Contact forces on a line: energy bounds for AABBC with masses 1 : 4 : 1

Particles on a continuous line, at zero total momentum, have H = Σpᵢ²/2mᵢ − Σgᵢⱼ δ(xᵢ − xⱼ), with ħ = 1, masses m_A = 1, m_B = 4 and m_C = 1, and couplings g_AA = 1, g_AB = 1, g_AC = 3, g_BB = 0 and g_BC = −1. Like particles are bosons. Bound the bottom E of the spectrum of AABBC, and test its stability.

Bounds given as decimals are rounded outwards (lower ones down, upper ones up), and decimal values of ε down. Percentages come from the printed numbers.

Pairs. If the kinetic energy is shared out as Σaᵢⱼpᵢⱼ², with pᵢⱼ conjugate to xᵢ − xⱼ, each attractive pair contributes at least −g²/4a. With μ the reduced mass, the naive a = 1/(8μ) drops the pairs' overall motion, and Hall and Post's a = (mᵢ + mⱼ)/(2μΣm) does not. Their optimized version also mixes spectators' momenta into each pᵢⱼ (particles are numbered alphabetically). Percentages are gaps to the best upper bound, relative to its size.
The attractive pairs AA, AB and AC get a = (1/4, 5/32, 1/4) and E ≥ −1 + 4 × (−8/5) + 2 × (−9) = −127/5 (248%), or a = (2/11, 25/88, 2/11) and E ≥ −11/8 + 4 × (−22/25) + 2 × (−99/8) ≥ −29.645 (306%). With p₁₂ = (p₁ − p₂)/2, p₁₃ = (p₁ − p₃)/2 + (1/166)p₂ − (1/83)p₄ + (9/83)p₅ and p₁₅ = (p₁ − p₅)/2 − (11/142)p₂ + (3/71)(p₃ + p₄), the shares can be a = (0.26459, 0.26179, 0.71953), rounded down, and E ≥ −11.019 (51%).

Orderings. Cut space into the orderings of the particles, and split each contact's g into shares y and y′ for the two orderings that meet there. In one ordering, give the particles numbers u that step up by y from left to right. Completing the squares |∂ᵢΨ + 2mᵢuᵢΨ|², with Σmu shifted to 0, absorbs those shares and leaves the energy ε = −2[Σmu² − (Σmu)²/Σm], so E ≥ min ε. One choice is y = g/2. Another is Barta's, 2mᵢuᵢ = −∂ᵢ ln ψ for ψ = exp(−Σκᵢⱼ|xᵢ − xⱼ|) with κ = μg, and then ε is ψ's local energy. Mirror images are counted together.
Here κ = 1/2 (AA), 4/5 (AB), 3/2 (AC), 0 (BB) and −4/5 (BC).
ordering | ε for y = g/2 | 2mu from ψ | its ε
AABBC | −25/11 | −18/5, −13/5, 12/5, 12/5, 7/5 | −307/25
AABCB | −49/11 | −18/5, −13/5, 12/5, 3, 4/5 | −379/25
AACBB | −69/11 | −18/5, −13/5, 23/5, 4/5, 4/5 | −103/5
ABABC | −64/11 | −18/5, 4/5, −1, 12/5, 7/5 | −219/25
ABACB | −169/11 | −18/5, 4/5, −1, 3, 4/5 | −291/25
ABBAC | −91/11 | −18/5, 4/5, 4/5, 3/5, 7/5 | −39/5
ABBCA | −3 | −18/5, 4/5, 4/5, −8/5, 18/5 | −72/5
ABCAB | −159/11 | −18/5, 4/5, 0, 2, 4/5 | −216/25
ABCBA | −4 | −18/5, 4/5, 0, −4/5, 18/5 | −328/25
ACABB | −291/11 | −18/5, 8/5, 2/5, 4/5, 4/5 | −8
ACBAB | −89/11 | −18/5, 8/5, −4/5, 2, 4/5 | −248/25
BAABC | −103/11 | −4/5, −2, −1, 12/5, 7/5 | −107/25
BAACB | −229/11 | −4/5, −2, −1, 3, 4/5 | −179/25
BABAC | −179/11 | −4/5, −2, 4/5, 3/5, 7/5 | −83/25
BACAB | −73 | −4/5, −2, 0, 2, 4/5 | −104/25
BBAAC | −133/11 | −4/5, −4/5, −2/5, 3/5, 7/5 | −7/5
Halving is limited by BACAB, where u = (0, 1/2, 2, 7/2, 4) and E ≥ −2[161/2 − 22²/11] = −73 (899%). Barta's choice is limited by AACBB, and gives E ≥ −103/5 (182%).

Best shares. Maximizing min ε, with y + y′ ≥ g at each contact, is a convex problem, whose solution is rounded here. The last column compares its multipliers with the orderings' probabilities in the best one-term trial state, each rounded so that they add up to 1.
ordering | y | ε | probability
AABBC | 0.5, 1.3, 0, −0.21 | −7.957 | 0.034 / 0.024
AABCB | 0.5, 1.27, 0.45, −0.79 | −7.985 | 0.043 / 0.035
AACBB | 0.5, 2.14, −1.45, 0 | −7.956 | 0.119 / 0.063
ABABC | 1.49, −0.3, 0.83, 0.26 | −7.888 | 0.042 / 0.035
ABACB | 1.37, −0.27, 1.67, −1.26 | −7.958 | 0.067 / 0.051
ABBAC | 1.51, 0, 0.17, 1.12 | −7.946 | 0.070 / 0.053
ABBCA | 1.53, 0, −0.83, 1.88 | −7.953 | 0.077 / 0.044
ABCAB | 1.65, −0.51, 1.33, −0.54 | −7.929 | 0.059 / 0.064
ABCBA | 1.54, −0.17, −0.17, 1.54 | −7.970 | 0.026 / 0.019
ACABB | 1.35, 0.86, −0.2, 0 | −7.923 | 0.097 / 0.110
ACBAB | 1.67, −0.49, 1.2, −0.53 | −7.886 | 0.071 / 0.076
BAABC | −0.49, 0.5, 0.94, 0.54 | −7.935 | 0.039 / 0.061
BAACB | −0.37, 0.5, 1.9, −1.54 | −7.914 | 0.068 / 0.088
BABAC | −0.51, 1.07, 0.06, 1.33 | −8.041 | 0.068 / 0.091
BACAB | −0.65, 1.1, 1.1, −0.65 | −8.080 | 0.027 / 0.055
BBAAC | 0, −0.07, 0.5, 1.65 | −7.950 | 0.093 / 0.131
So E ≥ −8.080, and with six decimals in y, E ≥ −7.949 (8.8%, 0.1 s).

Upper bounds. The state exp(−Σ c × gap between neighbours) is continuous if each rate c depends only on the two groups that the gap separates, and an ordering then has weight Π1/c, as does its mirror image.
Barta's ψ has c = 18/5 (A|ABBC), 4/5 (B|AABC), 7/5 (C|AABB), 31/5 (AA|BBC), 14/5 (AB|ABC), 2 (AC|ABB), 8/5 (BB|AAC) and 19/5 (BC|AAB), and the weighted mean of its ε gives E ≤ −5.876. Rates (3.1, 1.8, 2.6, 5.2, 3.6, 3, 2.5, 4.5) give −7.135, and a sum of six such terms gives −7.304 (11 s).

Result. The same method bounds the fragments, whose energies are the break-up thresholds. For the whole cluster, −7.949 ≤ E ≤ −7.304. The thresholds obey E(AABC) ≥ −6.774, E(AAC) + E(BB) ≥ −5.820, E(ABB) + E(AC) ≥ −3.250 and E(AABB) ≥ −2.977, and the rest are no lower than the last, so AABBC is stable by at least 0.53.